5 repelling beads joined by 7 springs

Classical beads a to e move in three dimensions. Each of the springs ab, ae, bc, bd, be, cd, de has the energy r²/2, and each of the 10 pairs of beads adds 1/r, r being their distance. Springs can cross. Enclose the lowest energy E₀.

Bounds are rounded outwards (lower ones down, upper ones up), the best c down, and energies in other dimensions up. Gaps come from the printed bounds.

For any w > 0, 1/r ≥ m(w) − wr²/2 with m = (3/2)w^(1/3), and equality at w = 1/r³. Giving each pair a weight w leaves Σ m(w) plus a quadratic form in the positions, with the matrix Ω = L − L(w), where L is the springs' graph Laplacian and L(w) that of the weights. So Ω ⪰ 0 proves E₀ ≥ Σ m(w).

Equal weights. The degrees are 2, 4, 2, 3, 3, and det(λ − L) = λ(λ − 3)(λ − 5)(λ² − 6λ + 7). Its lowest nonzero root, 1.5858, must cover the eigenvalue 5w of L(w), so w = 0.3171 (rounded down) and E₀ ≥ 10.22.

Paths. There are 7, 3 pairs at graph distances D = 1, 2. Try w = c/D³. By Cauchy–Schwarz a pair's r² is at most D times the sum of r² along a shortest path, so it loads each spring there by c/D², shared equally among such paths. The loads, divided by c, are
ab bc: 1 + (3/2)/4 = 1.375
de: 1 + 1/4 = 1.25
ae bd be cd: 1 + (1/2)/4 = 1.125
Loads up to 1 keep Ω ⪰ 0, so c ≈ 0.7273. The unrounded c gives m ≈ 1.3489, 0.6745 and E₀ ≥ 11.46. Testing Ω directly allows c = 0.7879, for 11.77.

Free weights. E is convex in the Gram matrix of the beads, so its minimum in 4 dimensions is easy to find, and its unrounded distances give the best w, here rounded down.
pairs | D | r | w | m
ab bc | 1 | 1.137 | 0.68 | 1.31905
ae cd | 1 | 1.048 | 0.869 | 1.43141
bd be | 1 | 1.005 | 0.985 | 1.49246
de | 1 | 1.116 | 0.72 | 1.34442
ac | 2 | 2.272 | 0.0852 | 0.66004
ad ce | 2 | 1.906 | 0.144 | 0.78622
Ω has the diagonal 0.222, 0.67, 0.222, 0.282, 0.282, and exact elimination finds only the positive pivots 0.222, 0.208, 0.003, 0.004. So E₀ ≥ 12.0627. Weights of 14 digits (<0.01 s) give 12.066399, and with the best of 150 descents in 3D,
12.066399 ≤ E₀ ≤ 12.066400.

Relative to the upper bound, the gap is 15% with equal weights, 5.0% with paths, 2.5% with the best c and under 0.0001% with free weights. The relaxed optimum spans 2 dimensions (numerically), with Σx² = 3.20, 0.891 along its principal axes. In a ground state the form ½ Σ Ω_ij x_i·x_j of the 14-digit weights can't exceed their gap, 1×10⁻⁶. Past its lowest 3, the eigenvalues of that Ω exceed 0.69, so the squared distances from a plane sum to at most 3×10⁻⁶. In 1D the best found is 13.007.